Quantum bond vibrations in a C₁₄H₁₂ skeleton with one five-membered ring and one seven-membered ring

In a Su–Schrieffer–Heeger model without Coulomb terms, 14 π electrons in all, each of spin ½, move on 14 carbon atoms, bonded along 1–2–3–4–5–6–7–8–9–10–11–5, 6–14–13–12–7. The one-electron matrix h has −t on each of the 15 bonds, and each t is the coordinate of its own untruncated oscillator, with the potential (t − 1)²/κ and the quantum ω. In units of an unstrained bond's hopping, κ = 0.8 and ω = 0.1. Enclose the ground energy E, counted from the free oscillators' zero-point energy.

Bounds are rounded outwards (lower ones down, upper ones up), and both terms of a bond's energy are rounded so as to lower it. The tables' gaps come from the printed numbers.

At t = 1, det(x + h) = (x² − x − 1)(x² + x − 1)(x¹⁰ − 12x⁸ + 49x⁶ − 2x⁵ − 80x⁴ + 8x³ + 45x² − 6x − 4). The occupied Hückel levels are −2.373, −1.816, −1.618, −1.383, −0.931, −0.618, −0.436, which before rounding give −18.348. A Lewis structure that doubles 1–2, 3–4, 5–11, 6–14, 7–8, 9–10, 12–13, at t = 1.8, gives E ≤ −7·2.8 = −19.6.

At any geometry the electrons' energy is at least −tr|X|, with X = h − μ, and tr|X| ≤ tr(A + XA⁻¹X)/2 for every matrix A > 0. That is quadratic in the t's, so H lies above a set of softened harmonic oscillators. For μ = 0 and a diagonal A, each atom adds −A/2. A bond gains −ct², with c the mean of 1/A on its two atoms, and its ground energy is −c/(1 − κc) + (ω/2)(√(1 − κc) − 1).
A = 2.3, as in McClelland's bound, gives E ≥ −14·1.15 − 15(0.6667 + 0.0097) = −26.246. Better, take A = 1.7 on the one atom with one bond, 2.2 on the ten atoms with two bonds and 2.6 on the three atoms with three bonds:
one bond of type 1–2: c = 195/374, 1 − κc = 109/187, energy −0.8945 − 0.0119
seven bonds of type 2–2: c = 5/11, 1 − κc = 7/11, energy −0.7143 − 0.0102
five bonds of type 2–3: c = 60/143, 1 − κc = 95/143, energy −0.6316 − 0.0093
two bonds of type 3–3: c = 5/13, 1 − κc = 9/13, energy −0.5556 − 0.0084
So E ≥ −(1·1.7 + 10·2.2 + 3·2.6)/2 − 1·0.9064 − 7·0.7245 − 5·0.6409 − 2·0.564 = −26.0604.

From above, relaxing the bonds to t = 1 + κp, with p the bond order, moves the levels to −3.44, −2.71, −2.46, −2.10, −1.39, −1.05, −0.72, at an elastic cost of 4.722. From the unrounded levels, that determinant gives E ≤ −23.028, and mixing in states with one phonon and one electron–hole pair gives E ≤ −23.082 (20 ms). The unrounded levels' HOMO–LUMO gap goes from 0.691 to 1.187. The tables give upper minus lower bound relative to the upper bound's gain over Hückel, here 4.734. The choice A = |X|, with μ at the Fermi level, makes the inequality exact at one geometry. At the relaxed one its diagonal is 1.60, 2.10, 1.93, 1.96, 2.21, 2.19, 2.23, 1.92, 1.97, 1.96, 1.92, 1.88, 1.98, 1.89. The first two rows are worked above, and each later bound is a separate certificate with a full matrix A.
A | E ≥ | gap
a number | −26.246 | 67%
by number of bonds | −26.0604 | 63%
|X| with every t ≈ 1.49 | −23.840 | 16%
|X| at the relaxed geometry | −23.285 | 4.3%
optimized (30 ms) | −23.278 | 4.1%

At the relaxed geometry the comparison potential touches the true one and is convex, so for classical nuclei that geometry is the global minimum (to 10⁻⁶ in energy). The optimized A leaves frequencies of 0.52, 0.53, 0.56, 0.58, 0.60, 0.61, 0.64, 0.67, 0.71, 0.74, 0.75, 0.78, 0.79, 0.81, 0.83 times ω. Against the determinant it loses 0.250, 2.4% of that in the potential's minimum and 97.6% in zero-point energy, while the phonon admixture gains 0.054. Uncertified:
bonds | Hückel p | relaxed t | mean t in the lower bound
1–2 | 0.87 | 1.74 | 1.73
2–3 | 0.49 | 1.31 | 1.32
3–4 | 0.77 | 1.68 | 1.66
4–5 | 0.48 | 1.33 | 1.34
5–6 | 0.51 | 1.43 | 1.42
5–11 | 0.58 | 1.48 | 1.47
6–7 | 0.42 | 1.30 | 1.31
6–14 | 0.61 | 1.50 | 1.49
7–8 | 0.57 | 1.46 | 1.45
7–12 | 0.59 | 1.49 | 1.47
8–9 | 0.68 | 1.55 | 1.55
9–10 | 0.62 | 1.49 | 1.48
10–11 | 0.67 | 1.54 | 1.54
12–13 | 0.66 | 1.53 | 1.52
13–14 | 0.65 | 1.52 | 1.51

one change | range of relaxed t | E ≥, relaxed A | E ≥, optimized A | E ≤ | gap
ω = 0.03 | as above | −23.106 | −23.105 | −23.045 | 1.3%
ω = 0.3 | as above | −23.799 | −23.748 | −23.177 | 12%
ω = 0.5 | as above | −24.313 | −24.188 | −23.256 | 19%
ω = 1 | as above | −25.597 | −25.204 | −23.415 | 35%
κ = 0.1 | 1.04 to 1.09 | −18.968 | −18.968 | −18.938 | 5.1%
κ = 0.2 | 1.08 to 1.18 | −19.587 | −19.586 | −19.528 | 4.9%
κ = 0.3 | 1.12 to 1.27 | −20.204 | −20.203 | −20.119 | 4.7%
κ = 1.2 | 1.41 to 2.13 | −25.763 | −25.743 | −25.468 | 3.9%
κ = 1.5 | 1.47 to 2.42 | unstable | −27.604 | −27.266 | 3.8%